Ground-state bootstrap of an anharmonic well in a magnetic field

A spinless particle of unit mass and charge moves in ℝ², with ħ = 1, in a uniform field B = 3 across the plane. H = ½(p − A)² + V, with A = ½B(−y, x) and
  V = 0.5x² + 0.5x⁴ + 0.5y² + 0.25y⁴ − 0.5x²y² − 0.1y.
Bound the ground energy E₀ on both sides.

Bounds, including those on V and trial energies, are rounded outwards (lower ones down, upper ones up). Widths, growth factors and percentages come from the printed numbers, and keep two significant digits.

Expanded,
  H = 0.5p_x² + 0.5p_y² − 1.5xp_y + 1.5yp_x + 0.5x⁴ − 0.5x²y² + 0.25y⁴ + 1.625x² + 1.625y² − 0.1y.
Means are averaged over the symmetry x → −x with complex conjugation. The equations of motion are
  i[H, x] = p_x + 1.5y
  i[H, y] = p_y − 1.5x
  i[H, p_x] = 1.5p_y − 2x³ + xy² − 3.25x
  i[H, p_y] = −1.5p_x + x²y − y³ − 3.25y + 0.1
and stationarity gives
  O = x: ⟨p_x⟩ + 1.5⟨y⟩ = 0
  O = p_y: −1.5⟨p_x⟩ + ⟨x²y⟩ − ⟨y³⟩ − 3.25⟨y⟩ + 0.1 = 0
  O = xy: ⟨xp_y⟩ + ⟨yp_x⟩ − 1.5⟨x²⟩ + 1.5⟨y²⟩ = 0
  O = xp_x: ⟨p_x²⟩ + 1.5⟨xp_y⟩ + 1.5⟨yp_x⟩ − 2⟨x⁴⟩ + ⟨x²y²⟩ − 3.25⟨x²⟩ = 0
  O = yp_y: ⟨p_y²⟩ − 1.5⟨xp_y⟩ − 1.5⟨yp_x⟩ + ⟨x²y²⟩ − ⟨y⁴⟩ − 3.25⟨y²⟩ + 0.1⟨y⟩ = 0
No operator lowers the ground energy, so ⟨O†[H, O]⟩ ≥ 0:
  O = x − iy: −⟨xp_y⟩ + ⟨yp_x⟩ + 1.5⟨x²⟩ + 1.5⟨y²⟩ + 1 ≥ 0
  O = p_x + ip_y: −1.5⟨p_x²⟩ − 1.5⟨p_y²⟩ + 2⟨x³p_y⟩ + ⟨x²yp_x⟩ − ⟨xy²p_y⟩ − ⟨y³p_x⟩ + 3.25⟨xp_y⟩ − 3.25⟨yp_x⟩ + 0.1⟨p_x⟩ + 2.5⟨x²⟩ + ⟨y²⟩ + 3.25 ≥ 0
  O = p_x − ip_y: 1.5⟨p_x²⟩ + 1.5⟨p_y²⟩ − 2⟨x³p_y⟩ − ⟨x²yp_x⟩ + ⟨xy²p_y⟩ + ⟨y³p_x⟩ − 3.25⟨xp_y⟩ + 3.25⟨yp_x⟩ − 0.1⟨p_x⟩ + 2.5⟨x²⟩ + ⟨y²⟩ + 3.25 ≥ 0
  O = p_x − ix: −⟨p_x²⟩ + 1.5⟨xp_y⟩ − 1.5⟨yp_x⟩ − 2⟨x⁴⟩ + ⟨x²y²⟩ − 0.25⟨x²⟩ − 0.5⟨y²⟩ + 2.125 ≥ 0
  O = p_y − iy: −⟨p_y²⟩ + 1.5⟨xp_y⟩ − 1.5⟨yp_x⟩ + ⟨x²y²⟩ − ⟨y⁴⟩ − 0.5⟨x²⟩ − 1.75⟨y²⟩ + 0.1⟨y⟩ + 2.125 ≥ 0
Products of x and p are Weyl-ordered.

The lowest Landau level and V ≥ −0.005, which a sum of squares proves, give E₀ ≥ 1.495. With mixed moments, H equals 1.81 + v†Gv, where the positive pivots of G's Gaussian elimination show that it is a sum of squares:
  v = (ip_y, p_x, y², x², y, ix, 1), G = [0.5, 0.408, 0.018, −0.018, 0.903, −0.75, −0.0188; 0.408, 0.5, 0, 0, 0.75, −0.932, 0; 0.018, 0, 0.25, −0.25, 0, 0.001, −0.007; −0.018, 0, −0.25, 0.5, 0, −0.001, −0.0583; 0.903, 0.75, 0, 0, 1.639, −1.38, −0.032; −0.75, −0.932, 0.001, −0.001, −1.38, 1.7416, −0.0012; −0.0188, 0, −0.007, −0.0583, −0.032, −0.0012, 0.025], pivots ≈ 0.50, 0.17, 0.25, 0.25, 0.0032, 0.0037, 0.0057
So E₀ ≥ 1.81.

By themselves, squares O†O with O above weight 2 add nothing, since their leading terms can't cancel. They count in the rows that impose both ⟨O†O⟩ ≥ 0 and ⟨O†[H, O]⟩ ≥ 0. The weights are 1 for x and y and 2 for each momentum. The table has the least and greatest ⟨H⟩ that the constraints allow, for all O up to a weight, from exactly checked semidefinite duals. The width between them is relative to E₀ − min V ≈ 1.92.

constraints | free moments | lower | upper | width | seconds
squares only | 16 | 1.817 | none | — | 0.02
both, weight 2 | 13 | 1.817 | 2.17 | 0.18 | 0.05
both, weight 3 | 27 | 1.90963 | 1.923 | 0.0070 | 0.1
both, weight 4 | 43 | 1.9101751 | 1.910242 | 3.5×10⁻⁵ | 0.6
both, weight 5 | 70 | 1.91017846 | 1.91017867 | 1.1×10⁻⁷ | 4

A trial state with 46 oscillator states a mode gives E₀ ≤ 1.91017847. With constraints left out at weight 3, each bound's distance from the opposite end of the best interval, [1.91017846, 1.91017847], grows by the factor in brackets:

restriction | lower | upper
momenta appear in no product | 1.9046 (×10) | 2.16 (×19)
no O above weight 2 mixes variables | 1.9010 (×17) | 1.934 (×1.9)
⟨O†[H, O]⟩ ≥ 0 only to weight 2, stationarity kept | 1.817 (×170) | 2.17 (×20)
⟨O†O⟩ only to weight 2 | 1.820 (×160) | 2.15 (×19)

With ⟨H⟩ at most the trial state's energy, the constraints bound other means, beside uncertified values.

mean of | certified at weight 3 | an optimum with squares only
L = xp_y − yp_x | [0.0144, 0.0191] | 0.0074
x² + y² | [0.5073, 0.5107] | 0.55
y | [0.0648, 0.0681] | 0.063
x² − y² | [−0.0417, −0.0376] | −0.028
(x² + y²)² | [0.5101, 0.5185] | 0.31

The trial states (x + iy)ᵐ exp(−(x² + y²)/4v) have energies
  m = 0: 0.25/v + 3.25v + 1.75v² ≤ 1.922 at v = 0.25
  m = 1: 0.5/v − 1.5 + 6.5v + 5.25v² ≤ 2.446 at v = 0.24
At B = 0, weight 3 and a trial state put the ground energy in [1.2526, 1.2543], so the diamagnetic shift is in [0.65587, 0.65758]. Keeping the zero-field state adds B²⟨x² + y²⟩/8 ≈ 0.802, which is 22% above the shift's upper bound. In other fields, at weight 3:

B | E₀ | ⟨xp_y − yp_x⟩
1.5 | [1.439, 1.457] | [0.007, 0.028]
4.5 | [2.5225, 2.5320] | [0.016, 0.057]
6 | [3.1986, 3.2053] | [0.021, 0.065]